Periodic minorants for the fluxonium potential 4φ² + 2 cos φ + 0.2 cos 2φ

A Josephson junction shunted by an inductor, at half a flux quantum, has H = 4n² + V in units of its charging energy, with V = 4φ² + 2 cos φ + 0.2 cos 2φ. Here n = −i d/dφ, and φ runs over the whole line. Bound the two lowest levels, E₀ and E₁.

Bounds, including those on π² and E₁ − E₀, are rounded outwards (lower ones down, upper ones up). Gaps come from the printed numbers.

Replacing the cosines by −2.2 leaves an oscillator of frequency 8, so E₀ ≥ 1.80 and E₁ ≥ 9.80. To do better, take a whole number M, put z = cos(φ/M), and keep the first J of the positive terms in φ² = M²[2(1 − z) + (1/3)(1 − z)² + (4/45)(1 − z)³ + …], for |φ| ≤ πM. Neumann cuts at ±πM only lower the levels, so in each parity the lesser of the inner level and the least V outside is a lower bound. With M = 1, V > 37 outside, as π² > 9.8, and J = 1 gives V ≥ 0.4z² − 6z + 7.8 inside. The inner problem's lowest even and odd states ψ have the sign of a factor G, so μₜ = ∫zᵗGψ dφ are moments of a positive measure (Handy and Bessis). Write (H − E)Gh(z) = GR, with primes for d/dz. Then ∫GRψ dφ = 0 is their recursion.
For E₀, with G = 1 and μ₀ = 1:
  R = (4z² − 4)h″ + 4zh′ + (0.4z² − 6z + 7.8 − E)h
  0.4μₜ₊₂ − 6μₜ₊₁ + [0.2(20t² + 39) − E]μₜ − 4t(t − 1)μₜ₋₂ = 0
  μ₂ = −19.5 + 2.5E + 15μ₁
  μ₃ = −292.5 + 37.5E + 195.5μ₁ + 2.5Eμ₁
  μ₄ = −3207.25 + 365E + 6.25E² + 2040μ₁ + 75Eμ₁
At E = 5,
  h = z² + 3z + 3.1
  h′ = 2z + 3
  h″ = 2
  R = 0.4z⁴ − 4.8z³ + 2.04z² + 1.8z + 0.68
R is positive for −1 < z < 1. As h > 0 too, the local energy E + R/h exceeds E, and E₀ > 5 (Barta).
For E₁, with G = sin(φ/2) and μ₀ = 1:
  R = (4z² − 4)h″ + (8z + 4)h′ + (0.4z² − 6z + 8.8 − E)h
  0.4μₜ₊₂ − 6μₜ₊₁ + [0.8(5t² + 5t + 11) − E]μₜ + 4tμₜ₋₁ − 4t(t − 1)μₜ₋₂ = 0
  μ₂ = −22 + 2.5E + 15μ₁
  μ₃ = −340 + 37.5E + 183μ₁ + 2.5Eμ₁
  μ₄ = −3276 + 302.5E + 6.25E² + 1495μ₁ + 75Eμ₁
At E = 10.1,
  h = z² + 4z + 5.3
  h′ = 2z + 4
  h″ = 2
  R = 0.4z⁴ − 4.4z³ + 0.82z² + 3z + 1.11
R is positive for −1 < z < 1, with minimum 0.33 at z ≈ −0.410. Also h > 0, so E₁ > 10.1.

The table has the best bounds found for other M and J too, each with an exactly checked h. Diagonalization guides the choice of M, E and the highest moment, and the times leave out the lower orders run first. The gap is from E₀'s lower bound to its best upper bound, which is given below, relative to E₁ − E₀ ≈ 7.05.

M | J | highest moment in either parity | E₀ ≥ | E₁ ≥ | gap | seconds
1 | 1 | 8 | 5.21 | 10.4 | 0.056 | 0.2
1 | 2 | 8 | 5.49 | 11.85 | 0.016 | 0.2
2 | 1 | 12 | 5.520 | 12.26 | 0.012 | 0.2
2 | 3 | 16 | 5.60040 | 12.6484 | 1.3×10⁻⁴ | 0.3
3 | 4 | 24 | 5.6013208 | 12.655549 | 1.3×10⁻⁶ | 0.6
4 | 8 | 32 | 5.60132908 | 12.6556242566 | 7.9×10⁻⁸ | 1

For M = 2 and J = 3 the potential is (72z⁴ − 64z³ + 540z² − 2112z + 1663)/45. Moments up to z⁴, z⁸, z¹² and z¹⁶ give E₀ ≥ 2.1, 5.581, 5.6002 and 5.60040.

From above, a Gaussian of variance v, and φ times it, have the energies
  1/v + 4v + 2 exp(−0.5v) + 0.2 exp(−2v)
  3/v + 12v + 2(1 − v) exp(−0.5v) + 0.2(1 − 4v) exp(−2v)

oscillator states of each parity | v | E₀ ≤ | E₁ ≤
1 | 0.5 | 5.632 | 12.706
4 | 0.5 | 5.60132965 | 12.65562461
12 | 0.5 | 5.60132964 | 12.6556242587
45 | 0.2 | 5.60132964 | 12.6556242592

So the best bounds put the transition energy E₁ − E₀ in [7.054294616, 7.054295179].